A stack of six layers of electrons

Fermions with the Coulomb interaction fill parallel planes, each with density 1/(πr_s²) and a neutralizing background in that plane, with no tunnelling. In Hartree units, we bound the ground-state energy per particle, ε, for d = 2, 4 and 10.

Layer | Height z | Charge | r_s | Flavours | Principal masses
1 | 0 | −1 | 4 | 1 | 1, 5
2 | d | −1 | 4 | 2 | 0.5, 1
3 | 2d | −1 | 5 | 4 | 5
4 | 3d | −1 | 8 | 2 | 1, 2
5 | 4d | −1 | 8 | 1 | 1, 5
6 | 6d | −1 | 3 | 6 | 2, 10

Bounds on ε are rounded outwards (lower ones down, upper ones up). Gaps and the trial's gain come from the printed numbers.

A layer with ν flavours has kinetic energy at least t = 1/(ν m r_s²), and its Fermi sea has the exchange energy −8/(3π√ν r_s), with m the masses' geometric mean and exchange reduced by the ellipse. From above, each layer is independently a sea, a polarized sea or a crystal (a polarized determinant of Gaussians on a triangular lattice). Let x be its share of the particles.

Layer | Share x | t | Exchange | Best state | Kinetic | Potential
1 | 900/4426 | 0.0280 | −0.204 | crystal | 0.0476 | −0.2296
2 | 900/4426 | 0.0442 | −0.149 | polarized | 0.0884 | −0.2106
3 | 576/4426 | 0.00200 | −0.0849 | crystal | 0.0189 | −0.2026
4 | 225/4426 | 0.00552 | −0.0745 | crystal | 0.0203 | −0.1218
5 | 225/4426 | 0.00699 | −0.102 | crystal | 0.0162 | −0.1218
6 | 1600/4426 | 0.00414 | −0.111 | crystal | 0.0577 | −0.3247
So Σxt = 0.0171 and ε ≤ −0.192.

From below (Onsager, Lieb–Narnhofer), smear each charge of layer i, and its background, over a ball of radius Rᵢ, and let zᵢⱼ be the layers' distances. By Newton's theorem that can only lower repulsion. The smeared energy is positive, once the self-energies 3x/(5R) are added. A sheet's potential is −2πn|z|, so unsmearing the backgrounds costs xᵢ⟨|zᵢⱼ + h − h′| − zᵢⱼ⟩/r_s,j² for each ordered pair of layers, h and h′ being heights in their balls. Within a layer that's 18xR/(35r_s²). For hollow shells 3/5 and 18/35 become 1/2 and 2/3.

d = 2 | 1 | 2 | 3 | 4 | 5 | 6
R | 3.3 | 3 | 3.4 | 4 | 4.2 | 3.2
R/r_s | 0.83 | 0.75 | 0.68 | 0.50 | 0.53 | 1.1
self-energy | 0.0370 | 0.0407 | 0.0230 | 0.0076 | 0.0073 | 0.0678
own background | 0.0216 | 0.0196 | 0.0091 | 0.0016 | 0.0017 | 0.0661
The overlap 1–2 (3.3 + 3 > 2) costs 0.0084, 2–3 (3 + 3.4 > 2) costs 0.0057, 3–4 (3.4 + 4 > 2) costs 0.0021, 4–5 (4 + 4.2 > 2) costs 0.0011 and 5–6 (4.2 + 3.2 > 4) costs 0.0008. The remaining overlaps 1–3, 1–4, 2–4, 2–5, 3–5 and 4–6 together cost 0.0011. So ε ≥ 0.0171 − 0.1834 − 0.1197 − 0.0192, which certifies −0.306.

d = 4 | 1 | 2 | 3 | 4 | 5 | 6
R | 3.9 | 3.7 | 4.2 | 5.3 | 6.5 | 3.2
R/r_s | 0.98 | 0.93 | 0.84 | 0.66 | 0.81 | 1.1
self-energy | 0.0313 | 0.0330 | 0.0186 | 0.0058 | 0.0047 | 0.0678
own background | 0.0255 | 0.0242 | 0.0112 | 0.0022 | 0.0027 | 0.0661
The overlap 1–2 (3.9 + 3.7 > 4) costs 0.0020, 2–3 (3.7 + 4.2 > 4) costs 0.0016, 3–4 (4.2 + 5.3 > 4) costs 0.0010 and 4–5 (5.3 + 6.5 > 4) costs 0.0009. The remaining overlaps 1–3, 2–4, 3–5 and 5–6 together cost less than 0.0001. So ε ≥ 0.0171 − 0.1612 − 0.1319 − 0.0056, which certifies −0.282.

d = 10 | 1 | 2 | 3 | 4 | 5 | 6
R | 4.3 | 4.3 | 5.4 | 7.9 | 8.2 | 3.2
R/r_s | 1.1 | 1.1 | 1.1 | 0.99 | 1.0 | 1.1
self-energy | 0.0284 | 0.0284 | 0.0145 | 0.0039 | 0.0037 | 0.0678
own background | 0.0281 | 0.0281 | 0.0145 | 0.0032 | 0.0033 | 0.0661
The overlaps 3–4 and 4–5 together cost 0.0001. So ε ≥ 0.0171 − 0.1467 − 0.1433 − 0.0001, which certifies −0.273.

ε ≥ | d = 2 | d = 4 | d = 10
equal shells | −0.321 (R = 2.6) | −0.298 (R = 3) | −0.294 (R = 3.2)
unequal shells | −0.320 | −0.294 | −0.285
unequal balls | −0.306 | −0.282 | −0.273
best gap/0.209, the trial's gain over Σxt | 55% | 43% | 39%